Which occupied and virtual blocks of T1 and T2 matter: 6 electrons in 6 orbitals of vinyl chloride with its C1–C2 bond stretched to 3.25 Å

Vinyl chloride (C₂H₃Cl, SMILES C=CCl, with its heavy atoms numbered from the left), with its C1–C2 bond stretched from 1.32 to 3.25 Å. It lies in the xy plane. Bond lengths in Å: C1–H5 1.08. We keep 6 electrons in 6 localized RHF/6-31G* orbitals, and freeze the other 26. Filled in the mean field: 1 = σ(C1–H5), 2 = sp(C2), 3 = pz(C1). Empty: 4 = pz(C2), 5 = p(C1), 6 = σ*(C1–H5).

H = Σ h_pq E_pq + ½ Σ (pq|rs)(E_pq E_rs − δ_qr E_ps), where E_pq = a_p†a_q + b_p†b_q, and a and b annihilate up and down electrons. Our bounds are for this finite model, defined by these rounded integrals, with h_pq = h_qp, (pq|rs) = (qp|rs) = (rs|pq) and all others zero. Repulsion integrals under 2 were replaced by their mean field. All energies are in millihartree.
h11 = −2642, h22 = −1868, h33 = −2111, h44 = −1492, h55 = −2232, h66 = −1704, h12 = −2, h15 = −3, h16 = −224, h25 = 58, h26 = −9, h34 = 22, h56 = 109
(11|11) = 688, (11|22) = 172, (11|33) = 480, (11|44) = 144, (11|55) = 496, (11|66) = 639, (22|22) = 647, (22|33) = 187, (22|44) = 525, (22|55) = 223, (22|66) = 166, (33|33) = 543, (33|44) = 155, (33|55) = 517, (33|66) = 454, (44|44) = 571, (44|55) = 179, (44|66) = 140, (55|55) = 632, (55|66) = 474, (66|66) = 650
(13|13) = 51, (15|15) = 51, (16|16) = 154, (24|24) = 71, (25|25) = 12, (35|35) = 32, (36|36) = 27, (56|56) = 31
(11|12) = −5, (11|15) = 29, (11|16) = 19, (11|25) = −29, (11|26) = 7, (11|34) = −13, (11|56) = −3, (22|15) = −17, (22|16) = 18, (22|25) = 53, (22|26) = −5, (22|34) = 10, (22|56) = −5, (33|16) = 100, (33|25) = −31, (33|26) = 2, (33|34) = −15, (33|56) = 10, (44|15) = −12, (44|16) = 13, (44|25) = 45, (44|26) = −4, (44|34) = 12, (44|56) = −3, (55|12) = 3, (55|15) = −19, (55|16) = 117, (55|25) = −38, (55|26) = 2, (55|34) = −13, (55|56) = 4, (66|12) = −5, (66|15) = 23, (66|16) = −23, (66|25) = −27, (66|26) = 8, (66|34) = −12, (66|56) = −3
(12|15) = −5, (12|16) = 4, (12|56) = −2, (13|14) = −2, (13|24) = 2, (13|35) = −9, (13|36) = 32, (13|46) = −2, (15|16) = −17, (15|25) = 2, (15|56) = 31, (16|25) = −8, (16|26) = −3, (16|34) = −4, (16|56) = 4, (23|24) = 3, (23|35) = −3, (24|35) = −2, (24|45) = 8, (25|34) = 2, (26|56) = −2, (35|36) = −6

We want the energy E of the lowest singlet to within 2, using only some blocks of the three-index conditions. A block takes each factor from one class of the mean field's orbitals: occupied (o), {1,2,3}; virtual (v), {4,5,6}. The variational 2-RDM (two-electron reduced density matrix) lower bound, or bootstrap, is a semidefinite program. Its unknowns are the one- and two-body moments (expectation values), and it minimizes ⟨H⟩ under conditions that the true state meets. The moments that it finds, the minimizer, need not be those of any state. They can be taken real, and averaged over spin rotations and the changes of orbitals' signs that leave H unchanged. We start with the sum rules ⟨N⟩ = 6, ⟨E_pq N⟩ = 6⟨E_pq⟩ and ⟨S²⟩ = 0, and with ⟨O†O⟩ ≥ 0 for every O that removes two electrons (the P condition), adds two (Q) or moves one (G). At each step we try further conditions, shortlist them, and from that list keep the cheapest that meets the target, or else the cheapest that gains at least half as much as the best. A new block can be a matrix of its own, or share one with other blocks, which adds the entries between them. If it joins the last matrix that we kept, we count only the rise in cost.

For orbital 1, say, α1 = a1†a1, β1 = b1†b1, α1′ = 1 − α1, n1 = E11, q1 = n1 − 1, S1 is its spin, and s1 projects on single occupation. A configuration lists the number of electrons in each orbital. The upper bound comes from a truncated configuration-interaction (CI) trial state, here CI in the configurations 211110, 221100, 211101, 111111, 011112, 111120, 212010, 222000, 201120, 021102, 121110 and 220020, at −8208.03. Its main configurations, with their weights rounded down, are 211110 85.0%, 221100 8.6%, 211101 3.5%, 111111 0.74%, 011112 0.64%, 111120 0.60%. We build several such states with the help of full CI, which is affordable here, and pick one with a small error. Full CI also guides the search, by showing how much is left to gain. Numbers are computed in floating point unless they are called proved. Proved bounds are rounded outwards. Unproved energies and gains can be off by 1 in their last digit, as we round them so that they add up. Working uses the printed numbers, an expectation value given without working uses the unrounded moments, and a 0 may be a small number rounded.

Step 1. P, Q and G give −8218.19, which leaves a gap of 10.16. We show a few of the moments, rounded, in units of 10⁻⁴. We mostly pick ones that differ a lot from the trial state's, or that a test below depends on.
moment | meaning | trial state | minimizer
q2q4 | excess electrons in sp(C2) times excess electrons in pz(C2) | −12 | −1335
q4q5 | excess electrons in pz(C2) times excess electrons in p(C1) | 11 | 1052
S2·S3 | spin correlation of sp(C2) and pz(C1) | −4424 | −2631
S3·S5 | spin correlation of pz(C1) and p(C1) | 2159 | 1388
S4·S5 | spin correlation of pz(C2) and p(C1) | −4213 | −2628
E43 | an electron from pz(C1) to pz(C2) | 699 | 1247
E61 | an electron from σ(C1–H5) to σ*(C1–H5) | −349 | −230
Against the trial state, the minimizer changes the terms of H that move no electrons by +10.0. Among the others, it saves most on moving an electron from σ(C1–H5) to σ*(C1–H5) (−4.3), then an electron from sp(C2) to p(C1) (−4.0), then a pair from σ(C1–H5) to σ*(C1–H5) (−3.7).

To find the numbered tests, we scan thousands of simple three-index inequalities at the minimizer, and pick a few that it breaks, favouring short ones with a large estimated gain.

Erdahl's T1 condition is ⟨O†O + OO†⟩ ≥ 0 for any sum O of products of three annihilators. The three-body terms cancel.
(1) This tests the amplitude for moving an electron from pz(C1) to pz(C2) with the T1 operators u = a2a4b4 and v = a2a3b4, writing (u,v) for ⟨u†v + vu†⟩.
(u,u) = ⟨α2α4β4 + α2′α4′β4′⟩ = ⟨1 − α2 − α4 − β4 + α2α4 + α2β4 + α4β4⟩ = 10000 − 6165 − 4471 − 4471 + 3099 + 1869 + 29 = −110, which is already impossible
(v,v) = ⟨α2α3β4 + α2′α3′β4′⟩ = ⟨1 − α2 − α3 − β4 + α2α3 + α2β4 + α3β4⟩ = 10000 − 6165 − 4856 − 4471 + 2352 + 1869 + 3866 = 2595
(u,v) = ⟨−a4†a3 + a4†a3α2 + a4†a3β4⟩ = −624 + 323 + (−132) = −433
For O = 9u + v, (O,O) = 81(−110) + 2595 + 18(−433) = −14109, which is impossible. The trial state gives 1301.

T2 is like T1, but for products of a creator followed by two annihilators.
(2) This tests the amplitude for moving an electron from pz(C1) to pz(C2) with the T2 operators u = b4†a3a5 and v = b4†a4a5.
(u,u) = ⟨α3β4′α5 + α3′β4α5′⟩ = ⟨β4 − α3β4 + α3α5 − β4α5⟩ = 4471 − 3866 + 2370 − 3060 = −85, which is already impossible
(v,v) = ⟨α4β4′α5 + α4′β4α5′⟩ = ⟨β4 − α4β4 + α4α5 − β4α5⟩ = 4471 − 29 + 1307 − 3060 = 2689
(u,v) = ⟨−a4†a3β4 + a4†a3α5⟩ = −(−132) + 258 = 390
For O = 10u − v, (O,O) = 100(−85) + 2689 − 20(390) = −13611, which is impossible. The trial state gives 5833.

A condition's cost is its number of Lagrange multipliers: one for an equation or inequality, and r(r + 1)/2 for each spin block with r rows, which makes 2034 for P, Q and G. Its least eigenvalue is that of its matrix at the current minimizer, in the moments' units, with a row for each distinct product of operators. Its gain is the rise in the bound when we add it and solve again.
condition | cost | least eigenvalue | gain
T1 on ooo | 37 | 226 | 0.00
T1 on oov | 423 | −313 | 0.88
T1 on ovv | 423 | −268 | 2.62
T1 on vvv | 37 | 1032 | 0.00
T2 on o†oo | 423 | −67 | 0.05
T2 on o†ov | 1863 | −278 | 0.58
T2 on o†vv | 423 | 827 | 0.00
T2 on v†oo | 423 | 235 | 0.00
T2 on v†ov | 1863 | −246 | 2.02
T2 on v†vv | 423 | −19 | 0.02
We keep T1 on ovv, and the gap falls to 7.54.

Step 2.
moment | meaning | trial state | minimizer
s3 | pz(C1) singly occupied | 9964 | 8804
s4 | pz(C2) singly occupied | 9964 | 8711
q2q4 | excess electrons in sp(C2) times excess electrons in pz(C2) | −12 | −1283
q3q4 | excess electrons in pz(C1) times excess electrons in pz(C2) | −35 | −952
E61 | an electron from σ(C1–H5) to σ*(C1–H5) | −349 | −280

(3) This tests the amplitude for moving an electron from sp(C2) to p(C1) with the T2 operators u = b5†a3a4, v = b2†a3a4 and w = b3†a4a5.
(u,u) = ⟨α3α4β5′ + α3′α4′β5⟩ = ⟨β5 + α3α4 − α3β5 − α4β5⟩ = 22
(v,v) = ⟨β2′α3α4 + β2α3′α4′⟩ = ⟨β2 − β2α3 − β2α4 + α3α4⟩ = 267
(w,w) = ⟨β3′α4α5 + β3α4′α5′⟩ = ⟨β3 − β3α4 − β3α5 + α4α5⟩ = 970
(u,v) = ⟨b5†b2 − b5†b2α3 − b5†b2α4⟩ = −208
(u,w) = ⟨a5†b5†b3a3⟩ = −310
(v,w) = ⟨a5†b2†b3a3⟩ = −129
For O = 4u + 2v + w, (O,O) = 16(22) + 4(267) + 970 + 16(−208) + 8(−310) + 4(−129) = −3934, which is impossible. The trial state gives 768.

(4) This tests the amplitude for moving an electron from pz(C1) to pz(C2) with the T1 operators u = a2a4b4, v = a2b2a6 and w = a2a3b4.
(u,u) = ⟨α2α4β4 + α2′α4′β4′⟩ = ⟨1 − α2 − α4 − β4 + α2α4 + α2β4 + α4β4⟩ = 3
(v,v) = ⟨α2β2α6 + α2′β2′α6′⟩ = ⟨1 − α2 − β2 − α6 + α2β2 + α2α6 + β2α6⟩ = 64
(w,w) = ⟨α2α3β4 + α2′α3′β4′⟩ = ⟨1 − α2 − α3 − β4 + α2α3 + α2β4 + α3β4⟩ = 2074
(u,v) = ⟨−a6†b2†b4a4⟩ = −35
(u,w) = ⟨−a4†a3 + a4†a3α2 + a4†a3β4⟩ = −344
(v,w) = ⟨−a6†b2†b4a3⟩ = −28
For O = 8u + 2v + w, (O,O) = 64(3) + 4(64) + 2074 + 32(−35) + 16(−344) + 4(−28) = −4214, which is impossible. The trial state gives 1385.

From here on we list a block on its own only if its least eigenvalue is negative, and among the six lowest for single blocks. We try only a few shared matrices: up to five that add a block to the last matrix that we kept and, from step 3, up to two that pair new blocks of the other type, T1 or T2. Where there are more to choose from, we compare their least eigenvalues, and favour low ones. We solve with 12 conditions, and list 7.
condition | cost | least eigenvalue | gain
T1 on oov | 423 | −28 | 0.45
T2 on o†ov | 1863 | −8.1 | 0.01
T2 on v†ov | 1863 | −33 | 0.29
T2 on v†vv | 423 | −7.2 | 0.03
T1 on ovv and ooo in one matrix | 262 | −108 | 0.23
T1 on ovv and oov in one matrix | 1233 | −537 | 3.47
T1 on ovv and vvv in one matrix | 262 | −266 | 0.67
The last addition has cut the gain of T2 on o†ov from 0.58 to 0.01. We keep T1 on ovv and oov in one matrix, and the gap falls to 4.07.

Step 3.
moment | meaning | trial state | minimizer
q4 | excess electrons in pz(C2) | −36 | −352
s4 | pz(C2) singly occupied | 9964 | 9631
E61 | an electron from σ(C1–H5) to σ*(C1–H5) | −349 | −276
E43q2 | an electron from pz(C1) to pz(C2), times excess electrons in sp(C2) | 143 | 1129
E52E43 | electrons from sp(C2) to p(C1) and from pz(C1) to pz(C2) | −508 | −4289

(5) This tests the amplitude for moving an electron from pz(C1) to pz(C2) with the T2 operators u = b3†a4a5, v = b3†a2a3 and w = b4†a4a5.
(u,u) = ⟨β3′α4α5 + β3α4′α5′⟩ = ⟨β3 − β3α4 − β3α5 + α4α5⟩ = 5064 − 4164 − 1480 + 846 = 266
(v,v) = ⟨α2α3β3′ + α2′α3′β3⟩ = ⟨β3 + α2α3 − α2β3 − α3β3⟩ = 5064 + 1527 − 4227 − 217 = 2147
(w,w) = ⟨α4β4′α5 + α4′β4α5′⟩ = ⟨β4 − α4β4 + α4α5 − β4α5⟩ = 4824 − 8 + 846 − 3439 = 2223
(u,v) = ⟨a4†a5†a3a2⟩ = 714
(u,w) = ⟨b4†b3 − b4†b3α4 − b4†b3α5⟩ = 802 − (−76) − 152 = 726
(v,w) = 0
For O = 3u − v − w, (O,O) = 9(266) + 2147 + 2223 − 6(714) − 6(726) + 2(0) = −1876, which is impossible. The trial state gives 3324.

(6) This tests the amplitude for moving an electron from pz(C1) to pz(C2) with the T1 operators u = a2a3b3, v = a2a3b4 and w = b2a3a4.
(u,u) = ⟨α2α3β3 + α2′α3′β3′⟩ = ⟨1 − α2 − α3 − β3 + α2α3 + α2β3 + α3β3⟩ = 235
(v,v) = ⟨α2α3β4 + α2′α3′β4′⟩ = ⟨1 − α2 − α3 − β4 + α2α3 + α2β4 + α3β4⟩ = 2101
(w,w) = ⟨β2α3α4 + β2′α3′α4′⟩ = ⟨1 − β2 − α3 − α4 + β2α3 + β2α4 + α3α4⟩ = 1256
(u,v) = ⟨−b4†b3 + b4†b3α2 + b4†b3α3⟩ = 711
(u,w) = ⟨−a4†b2†b3a2⟩ = 105
(v,w) = ⟨−a2†b4†b2a4⟩ = 1446
For O = u − v + w, (O,O) = 235 + 2101 + 1256 − 2(711) + 2(105) − 2(1446) = −512, which is impossible. The trial state gives 326.

We solve with 12 conditions, and list 4.
condition | cost | least eigenvalue | gain
T1 on ovv, oov and ooo in one matrix | 487 | −277 | 1.05
T1 on ovv, oov and vvv in one matrix | 487 | −258 | 1.04
T2 on v†oo and v†ov in one matrix | 3987 | −167 | 0.20
T2 on o†ov and o†vv in one matrix | 3987 | −157 | 0.21
We keep T1 on ovv, oov and ooo in one matrix, and the gap falls to 3.02.

Step 4.
moment | meaning | trial state | minimizer
q4 | excess electrons in pz(C2) | −36 | −324
s3 | pz(C1) singly occupied | 9964 | 9722
s4 | pz(C2) singly occupied | 9964 | 9655
E61 | an electron from σ(C1–H5) to σ*(C1–H5) | −349 | −269
E61² | a pair from σ(C1–H5) to σ*(C1–H5) | −1623 | −1696
Against the trial state, the minimizer changes the terms of H that move no electrons by +5.2. Among the others, it saves most on moving an electron from σ(C1–H5) to σ*(C1–H5) (−2.5), then a pair from σ(C1–H5) to σ*(C1–H5) (−1.1), then an electron from sp(C2) to p(C1) (−0.9).

We solve with 10 conditions, and list 3.
condition | cost | least eigenvalue | gain
T1 on ovv, oov, ooo and vvv in one matrix | 552 | −44 | 0.71
T2 on v†ov and v†vv in one matrix | 3987 | −28 | 0.15
T2 on o†vv and v†vv in one matrix | 1656 | −18 | 0.08
We keep T1 on ovv, oov, ooo and vvv in one matrix, and the gap falls to 2.31.

In one more step we solve with 8 conditions, but find none that narrows the gap, so we stop.

T2′ extends T2 by letting each of its two squares add its own single annihilators, on any of the same orbitals, to O.
These four additions cost 2695, and fall short of the target. For comparison, P, Q and G would leave 2.31 with all of T1 at a cost of 2695, or 1.71 with all of T2′ at a cost of 30201.

For the conditions that we kept, the Lagrange multipliers write H as a constant plus terms with nonnegative expectation values (a sum-of-squares certificate, too long to print). Rounding them and the trial state, checking in exact arithmetic and rounding the result outwards proves −8210.35 ≤ E ≤ −8208.02.
Evaluating the certificate in the trial state shows where the remaining gap is, rounded so as to add up: 0.10 in P, 0.20 in Q, 1.04 in G and 0.97 in T1 on ovv, oov, ooo and vvv in one matrix. Full CI gives −8209.45, so 1.42 of the gap is the trial state's own error.